Ground-state phase diagram of the 3-state Potts model on the 1/5-depleted square lattice

The infinite 1/5-depleted square lattice consists of the integer points (x, y) with x + 2y not divisible by 5, with metric R² = x² + y². Each site has one of 3 colours s, and H = Σ J δ(sᵢ, sⱼ), counting each pair once, with couplings labelled by symmetry class.

class | R² | example | pairs per site
1 | 1 | (1,0) to (2,0) | 1
1′ | 1 | (0,1) to (1,1) | 1/2
2′ | 2 | (1,0) to (2,1), ends share 2 class-1 neighbours | 1/2

Bound the ground-state energy per site, E₀, for all real J₁, J₁′ and J₂′.

With spatial averages P = ⟨δ(sᵢ, sⱼ)⟩, the energy per site is E = J₁P₁ + (1/2)J₁′P₁′ + (1/2)J₂′P₂′. An inequality that holds in every state of a small cluster can be averaged over all the cluster's symmetry images. That makes it a linear constraint on these moments in any configuration, periodic or not. Below, a, b, c, … are the values on a cluster's sites, in order, and brackets give the classes of their pairs.

On the right triangle a (1,0), b (2,0), c (1,1) [ab, ac in class 1; bc in 2′], weights −1, 1, 1 give ⟨Σ N²⟩ = 3 − 4P₁ + 2P₂′ ≥ 1, or L₁ = 1 − 2P₁ + P₂′ ≥ 0. Here N is the total weight of the sites of one colour, and 3 integers with a given sum have the least Σ N² when as equal as possible.
On the square a (1,0), b (2,0), c (1,1), d (2,1) [ab, ac, bd, cd in 1; ad, bc in 2′], unit weights give ⟨Σ N²⟩ = 4 + 8P₁ + 4P₂′ ≥ 4+1+1, or L₂ = −1 + 4P₁ + 2P₂′ ≥ 0.

These, with the obvious P₁ ≥ 0, P₁′ ≥ 0, 1 − P₁′ ≥ 0, P₂′ ≥ 0 and 1 − P₂′ ≥ 0, enclose a polytope with 10 vertices. As E is linear, its least value at a vertex bounds E₀ from below.

vertex | k with Lₖ = 0 | P₁ | P₁′ | P₂′ | E
I | 1 | 1 | 1 | 1 | (2J₁ + J₁′ + J₂′)/2
II | 1 | 1/2 | 0 | 0 | J₁/2
III | 2 | 1/4 | 0 | 0 | J₁/4
IV | – | 0 | 1 | 1 | (J₁′ + J₂′)/2
V | 1 | 1 | 0 | 1 | (2J₁ + J₂′)/2
VI | 1 | 1/2 | 1 | 0 | (J₁ + J₁′)/2
VII | 2 | 1/4 | 1 | 0 | (J₁ + 2J₁′)/4
VIII | 2 | 0 | 1 | 1/2 | (2J₁′ + J₂′)/4
IX | – | 0 | 0 | 1 | J₂′/2
X | 2 | 0 | 0 | 1/2 | J₂′/4

Periodic structures realize these:
I: colour 1 everywhere.
II: colour 1 where 2x − y ≡ 1, 3 mod 5; otherwise colour 2 (4-site cell).
III: colour 1 where 2x − y ≡ 4 mod 5; colour 2 for 3; otherwise colour 3 (4-site cell).
IV: colour 1 where 2x − y ≡ 2, 3 mod 5; otherwise colour 2 (4-site cell).
V: colour 1 where 3x + y ≡ 1, 2, 8, 9 mod 10; otherwise colour 2 (8-site cell).
VI: colour 1 where 3x + y ≡ 1, 4, 7, 8 mod 10; otherwise colour 2 (8-site cell).
VII: colour 1 where 3x + y ≡ 1, 4 mod 10; colour 2 for 7, 8; otherwise colour 3 (8-site cell).
VIII: colour 1 where 3x + y ≡ 2, 3 mod 10; colour 2 for 7, 8; otherwise colour 3 (8-site cell).
IX: colour 1 where 3x + y ≡ 1, 9 mod 10; colour 2 for 3, 7; otherwise colour 3 (8-site cell).
X: colour 1 where 3x + y ≡ 2, 4 mod 10; colour 2 for 6, 8; otherwise colour 3 (8-site cell).

As all 10 are realized, the bound is always exact. A realized vertex is a ground state wherever no adjacent vertex (in brackets) is lower, for example:
IV: J₁ ≥ 0 (I), J₂′ ≤ 0 (VIII), J₁′ ≤ 0 (IX).
V: J₁′ ≥ 0 (I), J₁ + J₂′ ≤ 0 (II), J₁ ≤ 0 (IX).
VI: J₁ + J₂′ ≥ 0 (I), J₁′ ≤ 0 (II), J₁ ≤ 0 (VII).
VII: J₁′ ≤ 0 (III), J₁ ≥ 0 (VI), J₂′ ≥ J₁ (VIII).
VIII: J₂′ ≥ 0 (IV), J₁ ≥ J₂′ (VII), J₁′ ≤ 0 (X).
IX: J₁′ ≥ 0 (IV), J₁ ≥ 0 (V), J₂′ ≤ 0 (X).
X: J₁ ≥ J₂′ (III), J₁′ ≥ 0 (VIII), J₂′ ≥ 0 (IX).

The last table starts from the box in which each moment has its own range, and admits the Lₖ by cluster size. It counts the region's vertices and those that a structure realizes. The searches whose results were kept took 0.1 s.

inequalities | vertices | realized | relative volume
none | 8 | 4 | 1.45
up to 3 sites | 8 | 6 | 1.09
up to 4 sites | 10 | 10 | 1.00